Casimir bounds for Fe₄Ni₃ as a pair of butterflies sharing a body site

Sites 1, 2, 3 are Ni²⁺ (s = 1); sites 4, 5, 6, 7 are Fe³⁺ (s = 5/2). H = Σ J Sᵢ·Sⱼ over 10 bonds (model values, cm⁻¹):
J = 40 on 1–4, 1–5, 2–4, 2–5, 2–6, 2–7, 3–6, 3–7
J = 20 on 1–2, 2–3
Bound E₀, the lowest of its 34,992 energies, by splitting H into solvable pieces.

Bounds are rounded outwards (lower ones down, upper ones up). Gaps, the slack and its shares come from the printed numbers.

If H is a sum of pieces, E₀ is at least the sum of their lowest eigenvalues. S(A) sums the spins on the sites A, so S(A)² = Σ s(s+1) + 2Σ Sᵢ·Sⱼ. Two such spins of sizes a and b, coupled to c (written a ⊗ b → c), have S(A)·S(B) = [c(c+1) − a(a+1) − b(b+1)]/2. Images are under the 8 symmetries generated by (6 7), (4 5) and (1 3)(4 6)(5 7).

Minimizing each bond, E₀ ≥ −2×20×1×(1 + 1) − 8×40×1×(5/2 + 1) = −1200. That would need S₂·S(1,3…7) = −2×2 − 4×3.5 = −18, below its minimum −13.

A star is a site with some of its neighbours. A linear program shares the couplings among stars:
  20 S₂·S(1,4,5,6,7) ≥ −20×1×(11 + 1) = −240; likewise S₂·S(3…7)
  40 S₁·S(4,5) ≥ −40×1×(5 + 1) = −240; likewise S₃·S(6,7)
Pairs in several pieces get their full J: 2×20 = 40 on 2–4 (and pairs equivalent by symmetry). So E₀ ≥ −2×240 − 2×240 = −960. No weights do better: ⟨Sᵢ·Sⱼ⟩ = −1 on 1–2, 2–3; −3 on 1–4, 1–5, 3–6, 3–7; −2.75 on 2–4, 2–5, 2–6, 2–7 obeys all such inequalities at this energy. But it makes S(1,2,4)² = 12.75 + 2×(−1 − 3 − 2.75) = −0.75, below its minimum 0.75.

Adding triangles:
  30 S₂·S(4,5,6,7) ≥ −30×1×(10 + 1) = −330
  30 S₁·S(4,5) ≥ −30×1×(5 + 1) = −180; likewise S₃·S(6,7)
  5 S(1,2,4)² ≥ 5×(1/2)×(3/2) = 3.75; likewise S(1,2,5)², S(2,3,6)² and S(2,3,7)²
Pairs in several pieces get their full J: 2×10 = 20 on 1–2; 30 + 10 = 40 on 1–4, 2–4 (and pairs equivalent by symmetry). Subtract the squares' s(s+1) terms, 40×2 + 20×8.75 = 255. So E₀ ≥ −330 − 2×180 + 4×3.75 − 255 = −930. Bicliques such as S(1,2)·S(4,5) gain nothing.

S(A)², S(B)² and S(A)·S(B) commute, so mixed pieces are solvable too, bonded or not:
  20 S₂·S(1,4,5,6,7) + S(1,4,5,6,7)² is least at 1 ⊗ 10 → 9: 20×(−11) + 110 = −110 [2 images]
  −2 S(4,5)·S(3,6,7) + S(3,6,7)² is least at 5 ⊗ 5 → 10: −2×25 + 30 = −20 [2 images]
  36 S₁·S(4,5) − 3 S(4,5)² is least at 1 ⊗ 5 → 4: 36×(−6) − 3×30 = −306 [2 images]
Pairs in several pieces get their full J: 36 + 2×2 = 40 on 1–4; 2 − 2 = 0 on 1–6; 2×20 = 40 on 2–4; 3×2 − 6 = 0 on 4–5; 2×2 − 2×2 = 0 on 4–6 (and pairs equivalent by symmetry). Subtract the squares' s(s+1) terms, 4×2 = 8. So E₀ ≥ −2×110 − 2×20 − 2×306 − 8 = −880.

Any state's mean energy bounds E₀ from above. A collinear state with 4, 5, 6, 7 down frustrates 1–2, 2–3 and gives −8×100 + 2×20 = −760. In a coupled state Sᵢ acts as gᵢS(A) (projection theorem), with g = 1 at first. Joining A to B adds the energy K times the product S(A)·S(B), where K = Σ J gᵢgⱼ over the bonds between them:
  Align S(4,5) to 5: g = 1/2.
  Align S(6,7) to 5: g = 1/2.
  S₃ with S(6,7), 1 ⊗ 5 → 4: product (20 − 2 − 30)/2 = −6, K = 2×40×(1/2) = 40, energy −240; g scales by (2 − 6)/20 = −1/5 and 6/5.
  S₁ with S(4,5), 1 ⊗ 5 → 4: product (20 − 2 − 30)/2 = −6, K = 2×40×(1/2) = 40, energy −240; g scales by (2 − 6)/20 = −1/5 and 6/5.
  S(1,4,5) with S(3,6,7), 4 ⊗ 4 → 8: product (72 − 20 − 20)/2 = 16, K = 0, energy 0; g scales by 1/2 and 1/2.
  S(1,3…7) with S₂, 8 ⊗ 1 → 7: product (56 − 72 − 2)/2 = −9, K = 2×20×(−1/10) + 4×40×(3/10) = 44, energy −396.
So E₀ ≤ −2×240 − 396 = −876, with S = 7.

method | certified E₀ | relative gap to −876.399
10 bonds | ≥ −1200.00 | 37%
+ 69 stars | ≥ −960.00 | 9.5%
+ 4 triangles | ≥ −930.00 | 6.1%
+ 2 bicliques | ≥ −930.00 | 6.1%
6 pieces as above | ≥ −880.00 | 0.41%
SDP, ⟨O†O⟩ ≥ 0 for O linear in the spins (7 moments, <0.1 s) | ≥ −1258.66 | 44%
SDP, O quadratic (61 moments, <0.1 s) | ≥ −876.442 | 0.0049%
collinear | ≤ −760.00 | 13%
coupled | ≤ −876.00 | 0.046%
diagonalization (blocks ≤ 571, 0.3 s) | −876.400 to −876.399 | 0

Uncertified ⟨Sᵢ·Sⱼ⟩, averaged over images, in the ground state (coupled state in brackets): 0.92 (0.90) on 1–2, −3.00 (−3.00) on 1–4, −2.71 (−2.70) on 2–4. The last split's slack, −876.399 + 880 = 3.601, divides among its pieces by how far their means in that state (from unrounded correlations) exceed their minima:
piece | mean | minimum | share with images
−2 S(4,5)·S(3,6,7) + S(3,6,7)² | −18.68 | −20 | 73%
20 S₂·S(1,4,5,6,7) + S(1,4,5,6,7)² | −109.68 | −110 | 18%
36 S₁·S(4,5) − 3 S(4,5)² | −305.84 | −306 | 9%

Diagonalization finds S = 7 for the ground state. It puts other total spins, led by 6, above −832.78, so at least 43.619 cm⁻¹ higher.